Extended Bose–Hubbard model on the chain at fixed chemical potential: moment bootstrap

Each site of the infinite chain holds any number of bosons, n = b†b. A site has 2 neighbours.
H = −Σ_⟨ij⟩ (b_i†b_j + h.c.) + (3/2) Σ_⟨ij⟩ n_i n_j + 2 Σ n_i(n_i − 1) − (5/2) Σ n_i.
Bound e, the lowest energy per site over all particle numbers.

Bounds and proved ranges are rounded outwards (lower ends down, upper ends up). Gaps come from the rounded bounds.

For a first lower bound, dropping (b_i − b_j)†(b_i − b_j) ≥ 0 and n_i n_j ≥ 0 from every bond leaves 2n(n − 1) − (9/2)n on each site. For n = 0, 1, 2, … this convex function starts 0, −9/2, −5, −3/2, 6, so e ≥ −5.

Trial states give the upper bounds −1.883 from a mean-field product with ⟨n⟩ = 0.80 and |⟨b⟩| = 0.81; −2.110 from a product of clusters of 4 sites; −2.166, −2.208, −2.215 and −2.216 from matrix-product states of bond dimension 2, 4, 8 and 12.

The bootstrap works with the moments of a large periodic lattice's ground state, which stays a ground state when averaged over the space group, complex conjugation and the global phase. Let 1 be a neighbour of site 0, and average over the choices. Then
e = −(5/2)⟨n⟩ + 2⟨b†²b²⟩ − 2⟨b₀†b₁⟩ + (3/2)⟨n₀n₁⟩.
Minimizing this under constraints that the ground state obeys gives a lower bound. For any operators O, the matrix ⟨O†O′⟩ is positive (positivity), and ⟨[H, O]⟩ = 0 (stationarity). As no O can lower the energy, the matrix G(O, O′) = ½⟨O†[H, O′] + O′†[H, O]⟩ is positive too (stability). For example,
G(b, b) = (5/2)⟨n⟩ − 4⟨b†²b²⟩ + 2⟨b₀†b₁⟩ − 3⟨n₀n₁⟩
G(b†, b†) = −5/2 + (17/2)⟨n⟩ + 4⟨b†²b²⟩ − 2⟨b₀†b₁⟩ + 3⟨n₀n₁⟩
G(n, n) = 2⟨b₀†b₁⟩
G(b², b²) = ⟨b†²b²⟩ − 8⟨b†³b³⟩ + 4⟨b₀†²b₀b₁⟩ − 6⟨b₀†²b₁†b₀²b₁⟩
G(b†b², b†b²) = −(3/2)⟨b†²b²⟩ − (19/2)⟨b†³b³⟩ − 4⟨b†⁴b⁴⟩ + 4⟨b₀†²b₀b₁⟩ − 3⟨b₀†²b₁†b₀²b₁⟩ + 2⟨b₀†³b₀²b₁⟩ − 3⟨b₀†³b₁†b₀³b₁⟩
G(b†², b†²) = −2 + 56⟨n⟩ + 47⟨b†²b²⟩ + 8⟨b†³b³⟩ − 8⟨b₀†b₁⟩ + 24⟨n₀n₁⟩ − 4⟨b₀†²b₀b₁⟩ + 6⟨b₀†²b₁†b₀²b₁⟩
G(b, b†b²) = −(3/2)⟨b†²b²⟩ − 4⟨b†³b³⟩ + 2⟨b₀†²b₀b₁⟩ − 3⟨b₀†²b₁†b₀²b₁⟩

The first rung is positivity for the operators 1, b₀², b₀³, and b, b† and n on site 0 and its 2 neighbours. Later rungs add stationarity and stability, which grow with the moments in use, and these groups of operators with their adjoints (not counting any that the first rung has):
hops (16 operators): b_i†b_j, n_j on bonds with an end within two steps
far (24 operators): b within seven steps
two-step (6 operators): b_i†b_k for two-step paths that contain site 0
cubics (70 operators): b_i, n_i b_i, n_i b_j, b_i†b_j² on the hops' bonds
pairs (25 operators): b_i², b_i b_j there
quartics (37 operators): b_i†²b_i², b_i†²b_i b_j, n_i n_j there
integers: ⟨O†(n₀ − m)(n₀ − m − 1)O′⟩ is positive, for m = 0…3 and O of degree 2 or less
Each dual certificate is checked in interval arithmetic. Its residual is controlled by a priori bounds ⟨b†ᵏbᵏ⟩ ≤ 2.2, 2.4, 2.0, 1.9, … for k = 1, 2, …, which follow from G(bᵏ, bᵏ) ≥ 0.

Each row keeps the earlier constraints. Where there was a choice, the first column shows the gap that each candidate would leave, and the best was taken. Gaps to −2.216 are relative to the size of the best trial state's hopping energy, which is 1.46.
gap if added | added | moments | largest matrix | e ≥ | gap | seconds (other candidates excluded)
– | first rung | 7 | 4 | −3.001 | 54% | 0.02
– | stationarity and stability | 13 | 4 | −3.001 | 54% | 0.03
hops 11%, far 54%, two-step 34%, cubics 22%, pairs 54%, quartics 54%, integers 54% | hops | 83 | 20 | −2.370 | 11% | 0.06
far 10%, two-step 9.3%, cubics 6.5%, pairs 7.5%, quartics 6.0%, integers 10% | quartics | 228 | 57 | −2.303 | 6.0% | 0.2
far 6.0%, two-step 5.5%, cubics 4.3%, pairs 5.3%, integers 5.2% | cubics | 843 | 57 | −2.279 | 4.3% | 2
far 4.2%, two-step 3.9%, pairs 4.2%, integers 3.9% | two-step | 908 | 63 | −2.273 | 3.9% | 2
far 3.9%, pairs 3.8%, integers 3.6% | integers | 966 | 63 | −2.268 | 3.6% | 2
far 3.5%, pairs 3.5% | pairs | 1058 | 63 | −2.267 | 3.5% | 2
– | far | 1223 | 63 | −2.267 | 3.5% | 4
The last rung has 93 stationarity equations. Its gap is 7.2% without hops, 6.4% without stability, 4.7% without quartics, 4.1% without cubics, 3.8% without two-step, 3.8% without integers, 3.6% without stationarity and still 3.5% without pairs or without far.

Some optimal moments of the first and last rungs follow. They are uncertified, and quantities at an optimum use their unrounded values. Extremizing a moment on the last rung, with the energy held below the best trial state's, proves a range for it. A dash marks a first-rung moment that isn't in e, or a range that wasn't calculated.
moment | first rung | last rung | proved range
⟨n⟩ | 1.00 | 0.85 | 0.73 to 0.96
⟨b†²b²⟩ | 0.00 | 0.27 | 0.17 to 0.40
⟨b₀†b₁⟩ | 1.00 | 0.75 | 0.63 to 0.84
⟨n₀n₁⟩ | 1.000 | 0.546 | –
⟨b†³b³⟩ | – | 0.026 | –
At the last optimum, G(b, b†b²)² ≤ G(b, b) G(b†b², b†b²) reads 0.0602² ≤ 0.912 × 0.568. The density is strictly between 0 and 1, which excludes a Mott insulator of integer filling. In all, −2.267 ≤ e ≤ −2.216. Fitted to the last rung's moments, the operator A ≈ b₀ + 0.25n₀b₀ − 0.72 Σ_j b_j + 0.19n₀ Σ_j b_j + 0.054 Σ_j n_j b_j has ⟨A†A⟩ = 0.023 before rounding, against 0.85 for its first term alone, so its square is a nearly tight constraint.

With stationarity, stability, hops, quartics and cubics added, at other chemical potentials:
coefficient of Σ n | e ≥ | trial state's e | ⟨n⟩
−1/2 | −0.882 | −0.840 | 0.43 to 0.66
−3/2 | −1.507 | −1.451 | 0.57 to 0.82
−7/2 | −3.196 | −3.132 | 0.87 to 1.11
−9/2 | −4.259 | −4.190 | 1.01 to 1.26